Be₃He¹³⁺ as an irregular cluster: a two-sided bound from Temple's inequality, with the next level bounded by Sturmians

An electron moves around these fixed nuclei, with positions (x, y, z) in bohr:
  1: charge 2 at (0.11, 0.12, 0.06)
  2: charge 4 at (−0.03, −0.08, 0.05)
  3: charge 4 at (−0.28, 0.06, −0.03)
  4: charge 4 at (0.31, 0.02, −0.04)
E is the ground-state energy. In atomic units, without the constant repulsion between the nuclei, H = −∇²/2 + V, where V is the sum over the nuclei of −(charge)/(distance from the nucleus). Write Δ for ∇².
A variational calculation with many Gaussians gives E ≈ −39.478 (computed). It guides the search, but the proof does not rely on it. The task is to bound E from both sides, without a basis set. Proved bounds are rounded outwards at each step, and the window comes from the printed bounds.

Let E₁ be the next level. On these states (H − E)(H − E₁) ≥ 0, as no level lies between. For a trial state with mean ⟨H⟩ < E₁ and variance σ² = ⟨H²⟩ − ⟨H⟩², that gives
  ⟨H⟩ − σ²/(E₁ − ⟨H⟩) ≤ E ≤ ⟨H⟩ (Temple's inequality).
E₁ may be replaced by a proved lower bound that is still above ⟨H⟩, but not by a variational estimate, which is too high. So first bound E₁ from below.

Let T = (k² − ∇²)/2. By the Birman–Schwinger principle, H has as many levels below −k²/2 as −kT⁻¹V has eigenvalues above k. For one nucleus of charge Z, that operator's eigenvalues are Z/n, and its eigenfunctions are the Sturmians of shell n, which are hydrogen-like orbitals that all have the exponent k. Keep the shells n ≤ N on each nucleus, and raise its other eigenvalues to Z/(N + 1). In the inner product ⟨f|T|g⟩, that gives
  −kT⁻¹V ≤ C + F,
where the number C is the sum of Z/(N + 1) over the nuclei, and F is the sum of Z(1/n − 1/(N + 1)) times the projection on each shell that is kept. F has finite rank, so its eigenvalues are those of a small matrix of the Sturmians' overlaps. These are polynomials times exponentials, such as (1 + kR) exp(−kR) for two 1s Sturmians a distance R apart. If C plus F's second largest eigenvalue on these states is at most k, then E₁ ≥ −k²/2. Here are the smallest such k, rounded up, as shells are added:
  N | size of the matrix | C | k | F's two largest eigenvalues | −k²/2, rounded down
  1 | 4 | 7.000 | 9.01 | 2.868, 2.002 | −40.6
  2 | 20 | 4.667 | 7.74 | 4.887, 3.067 | −30.0
  3 | 56 | 3.500 | 7.43 | 6.099, 3.921 | −27.7
At k = 7.43, the condition was verified in interval arithmetic, which proves E₁ ≥ −27.7.

Terms that are alike share a coefficient, and are written as sums:
  Σ is over all the nuclei
  Σ_B is over nucleus 2
  Σ_D is over nucleus 4
  Σ_K is over the pair (1, 2), 0.24 apart
  Σ_L is over the pair (1, 4), 0.24 apart
  Σ_M is over the pair (2, 3), 0.30 apart
  Σ_N is over the pair (1, 3), 0.40 apart
  Σ_T is over the triple (1, 2, 3)
Inside a sum, a, b and d are the electron's distances from the first, second and third nucleus. So |∇a| = 1 and Δa = 2/a, and c = ∇a·∇b is the cosine of the angle between the directions to the two nuclei. Also r² = x² + y² + z².

Now take ψ = P, with P a combination of Slater-like functions, so that Hψ = VP − ΔP/2. The variance is the mean square of Hψ/ψ − ⟨H⟩, the deviation of the local energy. The tables of regions show where that is large, but do not steer the search. Each round scans a fixed list of functions, with exponents and constants sized from the variational calculation, skipping any that are nearly combinations of those in use. Of the candidates that do not raise ⟨H⟩ too far, it keeps the one that gives the least σ². The others shown are sampled afterwards, favouring a low σ² or ⟨H⟩ but leaving out near-ties with the one kept. These rounds are only computed, and the last state is then treated rigorously.

Using the computed E, draw an exponent at random near 0.9√(−2E), and round it. Start with equal orbitals on all the nuclei, P = Σ(exp(−7.8a)).
Then ⟨H⟩ ≈ −37.9 and σ² ≈ 330. Temple's correction is about 330/10 ≈ 33.

Round 1. The variance comes from these regions:
  region | probability | share of σ² | mean deviation there
  within 0.1 of nucleus 1 | 6% | 44% | 26
  within 0.1 of nucleus 2 | 5% | 9% | 5
  within 0.1 of nucleus 3 | 4% | 19% | 25
  within 0.1 of nucleus 4 | 4% | 15% | 19
  in between | 80% | 13% | −4
  over 0.5 from every nucleus | 1% | under 0.5% | −0.1
Some of the candidates have these Laplacians:
  f = Σ_N(ab exp(−7.5a − 7.5b)), Δf = Σ_N((2a/b + 2b/a − 15a(2 + c) − 15b(2 + c) + 2c + 112.5ab(1 + c)) exp(−7.5a − 7.5b)).
  f = Σ_M(a exp(−7.8b)), Δf = Σ_M((2/a − 15.6a/b + 60.84a − 15.6c) exp(−7.8b)).
  f = Σ_D(a² exp(−15a)), Δf = Σ_D((6 − 90a + 225a²) exp(−15a)).
  f = exp(−7.8√(0.05 + r²)), Δf = (60.84r²/(0.05 + r²) + 7.8r²/((0.05 + r²)√(0.05 + r²)) − 23.4/√(0.05 + r²)) exp(−7.8√(0.05 + r²)).
  f = exp(−7.8√(0.2 + r²)), Δf = (60.84r²/(0.2 + r²) + 7.8r²/((0.2 + r²)√(0.2 + r²)) − 23.4/√(0.2 + r²)) exp(−7.8√(0.2 + r²)).
  f = Σ_D(a² exp(−7.8a)), Δf = Σ_D((6 − 46.8a + 60.84a²) exp(−7.8a)).
With the coefficients that minimize σ² for each of the 90 candidates, the results include:
  function | its coefficient | ⟨H⟩ | σ²
  Σ_N(ab exp(−7.5a − 7.5b)) | 250 | −38.66 | 67.3
  Σ_M(a exp(−7.8b)) | no gain (meaning under about 1%)
  Σ_D(a² exp(−15a)) | 80 | −37.62 | 234
  exp(−7.8√(0.05 + r²)) | 8.5 | −39.25 | 36.2
  exp(−7.8√(0.2 + r²)) | 35 | −38.67 | 45.7
  Σ_D(a² exp(−7.8a)) | 33 | −35.40 | 163
Keep exp(−7.8√(0.05 + r²)). Rounded, P = Σ(exp(−7.8a)) + 8 exp(−7.8√(0.05 + r²)).
Then ⟨H⟩ ≈ −39.3 and σ² ≈ 36. Temple's correction is about 36/12 ≈ 3.0.

Round 2. The variance comes from these regions:
  region | probability | share of σ² | mean deviation there
  within 0.1 of nucleus 1 | 5% | 36% | 9
  within 0.1 of nucleus 2 | 6% | 27% | −8
  within 0.1 of nucleus 3 | 2% | 5% | −1
  within 0.1 of nucleus 4 | 2% | 6% | −3
  in between | 84% | 26% | 0.1
  over 0.5 from every nucleus | 1% | under 0.5% | 2.4
Some of the candidates have these Laplacians:
  f = Σ_L((a − b) exp(−7.8a)), Δf = Σ_L((2/a − 15.6(a − b)/a − 2/b + 15.6(c − 1) + 60.84(a − b)) exp(−7.8a)).
  f = Σ_D(exp(−20a)), Δf = Σ_D((400 − 40/a) exp(−20a)).
  f = Σ_K((a² − b²) exp(−15a)), Δf = Σ_K((−90a + 30b²/a + 225a² − 225b² + 60bc) exp(−15a)).
  f = Σ_B(exp(−7.8a)), Δf = Σ_B((60.84 − 15.6/a) exp(−7.8a)).
  f = Σ_B(exp(−20a)), Δf = Σ_B((400 − 40/a) exp(−20a)).
  f = Σ_M(exp(−7.8a)/(0.2 + b)), Δf = Σ_M((−15.6/(a(0.2 + b)) + 60.84/(0.2 + b) − 2/(b(0.2 + b)²) + 15.6c/(0.2 + b)² + 2/(0.2 + b)³) exp(−7.8a)).
With the coefficients that minimize σ² for each of the 89 candidates, the results include:
  function | its coefficient | ⟨H⟩ | σ²
  Σ_L((a − b) exp(−7.8a)) | 1.6 | −39.35 | 18.7
  Σ_D(exp(−20a)) | −0.082 | −39.25 | 35.2
  Σ_K((a² − b²) exp(−15a)) | 4.7 | −39.32 | 23.9
  Σ_B(exp(−7.8a)) | 1.1 | −39.24 | 18.9
  Σ_B(exp(−20a)) | 0.37 | −39.22 | 24.4
  Σ_M(exp(−7.8a)/(0.2 + b)) | 0.56 | −39.25 | 17.3
Keep Σ_M(exp(−7.8a)/(0.2 + b)). Rounded, P = Σ(exp(−7.8a)) + 10 exp(−7.8√(0.05 + r²)) + 0.56 Σ_M(exp(−7.8a)/(0.2 + b)).
Then ⟨H⟩ ≈ −39.3 and σ² ≈ 18. Temple's correction is about 18/12 ≈ 1.5.

Round 3. The variance comes from these regions:
  region | probability | share of σ² | mean deviation there
  within 0.1 of nucleus 1 | 4% | 23% | 4
  within 0.1 of nucleus 2 | 8% | 6% | 1.8
  within 0.1 of nucleus 3 | 2% | 6% | −4
  within 0.1 of nucleus 4 | 2% | 10% | −8
  in between | 83% | 55% | −0.1
  over 0.5 from every nucleus | 1% | under 0.5% | 1.9
Some of the candidates have these Laplacians:
  f = x² exp(−7.8√(0.05 + r²))/(0.05 + r²), Δf = (2/(0.05 + r²) − 54.6x²/((0.05 + r²)√(0.05 + r²)) − 14x²/(0.05 + r²)² + 60.84r²x²/(0.05 + r²)² + 39r²x²/((0.05 + r²)²√(0.05 + r²)) + 8r²x²/(0.05 + r²)³) exp(−7.8√(0.05 + r²)).
  f = Σ_N(b exp(−7.8a)), Δf = Σ_N((2/b − 15.6b/a + 60.84b − 15.6c) exp(−7.8a)).
  f = Σ_B(a exp(−7.8a)), Δf = Σ_B((2/a − 31.2 + 60.84a) exp(−7.8a)).
With the coefficients that minimize σ² for each of the 88 candidates, the results include:
  function | its coefficient | ⟨H⟩ | σ²
  x² exp(−7.8√(0.05 + r²))/(0.05 + r²) | 5.0 | −39.38 | 10.7
  Σ_N(b exp(−7.8a)) | −0.69 | −39.27 | 15.3
  Σ_L((a − b) exp(−7.8a)) | 1.3 | −39.38 | 10.5
  Σ_B(a exp(−7.8a)) | 3.2 | −39.24 | 16.1
Keep Σ_L((a − b) exp(−7.8a)). Rounded, P = Σ(exp(−7.8a)) + 8 exp(−7.8√(0.05 + r²)) + 0.3 Σ_M(exp(−7.8a)/(0.2 + b)) + 1.3 Σ_L((a − b) exp(−7.8a)).
Then ⟨H⟩ ≈ −39.38 and σ² ≈ 11. Temple's correction is about 11/12 ≈ 0.92.

Round 4. The variance comes from these regions:
  region | probability | share of σ² | mean deviation there
  within 0.1 of nucleus 1 | 4% | 2% | −0.5
  within 0.1 of nucleus 2 | 7% | 3% | −0.1
  within 0.1 of nucleus 3 | 2% | 17% | −1
  within 0.1 of nucleus 4 | 2% | 15% | −2
  in between | 84% | 62% | 0.1
  over 0.5 from every nucleus | 1% | 1% | 2.2
Some of the candidates have these Laplacians:
  f = Σ_M((b² − a²) exp(−15b)), Δf = Σ_M((30a²/b − 90b − 225a² + 60ac + 225b²) exp(−15b)).
  f = Σ_L(b² exp(−7.8a)), Δf = Σ_L((6 − 15.6b²/a + 60.84b² − 31.2bc) exp(−7.8a)).
  f = x² exp(−15√(0.05 + r²)), Δf = (2 + 225r²x²/(0.05 + r²) + 15r²x²/((0.05 + r²)√(0.05 + r²)) − 105x²/√(0.05 + r²)) exp(−15√(0.05 + r²)).
  f = Σ_B(a² exp(−15a)), Δf = Σ_B((6 − 90a + 225a²) exp(−15a)).
With the coefficients that minimize σ² for each of the 87 candidates, the results include:
  function | its coefficient | ⟨H⟩ | σ²
  Σ_M((b² − a²) exp(−15b)) | 1.8 | −39.40 | 8.30
  Σ_L(b² exp(−7.8a)) | no gain
  x² exp(−15√(0.05 + r²)) | 340 | −39.43 | 5.46
  Σ_B(a² exp(−15a)) | no gain
Keep x² exp(−15√(0.05 + r²)). Rounded, P = Σ(exp(−7.8a)) + 8 exp(−7.8√(0.05 + r²)) + 0.3 Σ_M(exp(−7.8a)/(0.2 + b)) + 1.2 Σ_L((a − b) exp(−7.8a)) + 340x² exp(−15√(0.05 + r²)).
Then ⟨H⟩ ≈ −39.43 and σ² ≈ 5.6. Temple's correction is about 5.6/12 ≈ 0.47.

Round 5. The variance comes from these regions:
  region | probability | share of σ² | mean deviation there
  within 0.1 of nucleus 1 | 4% | 5% | 0.2
  within 0.1 of nucleus 2 | 7% | 17% | −2.4
  within 0.1 of nucleus 3 | 2% | 13% | within ±0.5
  within 0.1 of nucleus 4 | 2% | 14% | −2
  in between | 84% | 50% | 0.2
  over 0.5 from every nucleus | 1% | 1% | 1.8
Some of the candidates have these Laplacians:
  f = Σ_K(exp(−1.56a − 6.24b)), Δf = Σ_K((−3.12/a − 12.48/b + 2.4336(17 + 8c)) exp(−1.56a − 6.24b)).
  f = Σ_L((b² − a²) exp(−20b)), Δf = Σ_L((40a²/b − 120b − 400a² + 80ac + 400b²) exp(−20b)).
  f = r² exp(−7.8√(0.05 + r²)), Δf = (6 + 60.84r⁴/(0.05 + r²) + 7.8r⁴/((0.05 + r²)√(0.05 + r²)) − 54.6r²/√(0.05 + r²)) exp(−7.8√(0.05 + r²)).
  f = z exp(−15√(0.05 + r²)), Δf = (225r²z/(0.05 + r²) + 15r²z/((0.05 + r²)√(0.05 + r²)) − 75z/√(0.05 + r²)) exp(−15√(0.05 + r²)).
  f = Σ_M(b exp(−7.8a)), Δf = Σ_M((2/b − 15.6b/a + 60.84b − 15.6c) exp(−7.8a)).
  f = z² exp(−7.8√(0.05 + r²))/(0.05 + r²), Δf = (2/(0.05 + r²) − 54.6z²/((0.05 + r²)√(0.05 + r²)) − 14z²/(0.05 + r²)² + 60.84r²z²/(0.05 + r²)² + 39r²z²/((0.05 + r²)²√(0.05 + r²)) + 8r²z²/(0.05 + r²)³) exp(−7.8√(0.05 + r²)).
With the coefficients that minimize σ² for each of the 86 candidates, the results include:
  function | its coefficient | ⟨H⟩ | σ²
  Σ_K(exp(−1.56a − 6.24b)) | 1.3 | −39.453 | 3.65
  Σ_L((b² − a²) exp(−20b)) | 1.1 | −39.434 | 4.95
  r² exp(−7.8√(0.05 + r²)) | 2.6 | −39.425 | 5.33
  z exp(−15√(0.05 + r²)) | 34 | −39.453 | 3.98
  Σ_M(b exp(−7.8a)) | 1.0 | −39.438 | 4.48
  z² exp(−7.8√(0.05 + r²))/(0.05 + r²) | no gain
Keep Σ_K(exp(−1.56a − 6.24b)). Rounded, P = Σ(exp(−7.8a)) + 7 exp(−7.8√(0.05 + r²)) + 0.02 Σ_M(exp(−7.8a)/(0.2 + b)) + 1.3 Σ_L((a − b) exp(−7.8a)) + 400x² exp(−15√(0.05 + r²)) + 1.3 Σ_K(exp(−1.56a − 6.24b)).
Then ⟨H⟩ ≈ −39.45 and σ² ≈ 3.7. Temple's correction is about 3.7/12 ≈ 0.31.

Round 6. The variance comes from these regions:
  region | probability | share of σ² | mean deviation there
  within 0.1 of nucleus 1 | 4% | 9% | 1.1
  within 0.1 of nucleus 2 | 7% | 5% | −0.5
  within 0.1 of nucleus 3 | 2% | 17% | −3
  within 0.1 of nucleus 4 | 2% | 19% | −3
  in between | 84% | 49% | 0.1
  over 0.5 from every nucleus | 1% | 1% | 1.8
Some of the candidates have these Laplacians:
  f = Σ_B(a exp(−15a)), Δf = Σ_B((2/a − 60 + 225a) exp(−15a)).
  f = Σ_M(exp(−7.5a − 7.5b)), Δf = Σ_M((−15/a − 15/b + 112.5(1 + c)) exp(−7.5a − 7.5b)).
  f = Σ_N((a − b) exp(−7.8a)), Δf = Σ_N((2/a − 15.6(a − b)/a − 2/b + 15.6(c − 1) + 60.84(a − b)) exp(−7.8a)).
  f = Σ_L(exp(−7.8a − 3.9b)), Δf = Σ_L((−15.6/a − 7.8/b + 15.21(5 + 4c)) exp(−7.8a − 3.9b)).
With the coefficients that minimize σ² for each of the 85 candidates, the results include:
  function | its coefficient | ⟨H⟩ | σ²
  Σ_B(a exp(−15a)) | 0.83 | −39.452 | 3.49
  Σ_T(exp(−2.6a − 2.6b − 2.6d)) | 1.9 | −39.455 | 2.91
  Σ_M(exp(−7.5a − 7.5b)) | 0.68 | −39.453 | 3.56
  z exp(−15√(0.05 + r²)) | 22 | −39.459 | 3.16
  Σ_N((a − b) exp(−7.8a)) | 0.45 | −39.457 | 3.36
  Σ_L(exp(−7.8a − 3.9b)) | −0.22 | −39.455 | 3.54
Keep Σ_T(exp(−2.6a − 2.6b − 2.6d)). Rounded, P = Σ(exp(−7.8a)) + 5.4 exp(−7.8√(0.05 + r²)) − 0.06 Σ_M(exp(−7.8a)/(0.2 + b)) + 1.7 Σ_L((a − b) exp(−7.8a)) + 400x² exp(−15√(0.05 + r²)) + 1.4 Σ_K(exp(−1.56a − 6.24b)) + 2 Σ_T(exp(−2.6a − 2.6b − 2.6d)).
Then ⟨H⟩ ≈ −39.45 and σ² ≈ 2.9. Temple's correction is about 2.9/12 ≈ 0.24.

Round 7. The variance comes from these regions:
  region | probability | share of σ² | mean deviation there
  within 0.1 of nucleus 1 | 4% | 11% | 1.5
  within 0.1 of nucleus 2 | 7% | 6% | −0.8
  within 0.1 of nucleus 3 | 2% | 11% | −1.3
  within 0.1 of nucleus 4 | 2% | 22% | −3
  in between | 84% | 49% | 0.1
  over 0.5 from every nucleus | 1% | 1% | 1.8
Some of the candidates have these Laplacians:
  f = Σ_N((b² − a²) exp(−15b)), Δf = Σ_N((30a²/b − 90b − 225a² + 60ac + 225b²) exp(−15b)).
  f = exp(−15√(0.05 + r²)), Δf = (225r²/(0.05 + r²) + 15r²/((0.05 + r²)√(0.05 + r²)) − 45/√(0.05 + r²)) exp(−15√(0.05 + r²)).
  f = Σ_D(a exp(−20a)), Δf = Σ_D((2/a − 80 + 400a) exp(−20a)).
  f = Σ_L(exp(−3.9a − 7.8b)), Δf = Σ_L((−7.8/a − 15.6/b + 15.21(5 + 4c)) exp(−3.9a − 7.8b)).
  f = Σ_N(a² exp(−7.8b)), Δf = Σ_N((6 − 15.6a²/b + 60.84a² − 31.2ac) exp(−7.8b)).
With the coefficients that minimize σ² for each of the 84 candidates, the results include:
  function | its coefficient | ⟨H⟩ | σ²
  Σ_N((b² − a²) exp(−15b)) | 0.35 | −39.458 | 2.74
  x² exp(−7.8√(0.05 + r²))/(0.05 + r²) | no gain
  exp(−15√(0.05 + r²)) | −4.4 | −39.453 | 2.51
  Σ_D(a exp(−20a)) | 1.1 | −39.458 | 2.57
  Σ_B(a exp(−15a)) | 0.74 | −39.455 | 2.79
  Σ_L(exp(−3.9a − 7.8b)) | no gain
  Σ_N(a² exp(−7.8b)) | −0.39 | −39.460 | 2.82
Keep exp(−15√(0.05 + r²)). Rounded, P = Σ(exp(−7.8a)) + 6 exp(−7.8√(0.05 + r²)) − 0.04 Σ_M(exp(−7.8a)/(0.2 + b)) + 1.7 Σ_L((a − b) exp(−7.8a)) + 340x² exp(−15√(0.05 + r²)) + 1.4 Σ_K(exp(−1.56a − 6.24b)) + 2 Σ_T(exp(−2.6a − 2.6b − 2.6d)) − 4 exp(−15√(0.05 + r²)).
Then ⟨H⟩ ≈ −39.45 and σ² ≈ 2.5. Temple's correction is about 2.5/12 ≈ 0.21.
One more round still finds a gain, but only seven rounds were planned, so stop here.

For the last state kept, integration with interval arithmetic on boxes, with separate bounds at the nuclei and far away, gives −39.468 ≤ ⟨H⟩ ≤ −39.438 and σ² ≤ 2.56. Temple's correction is at most 2.56/11.7 ≤ 0.219, which proves −39.687 ≤ E ≤ −39.438, a window of 0.25.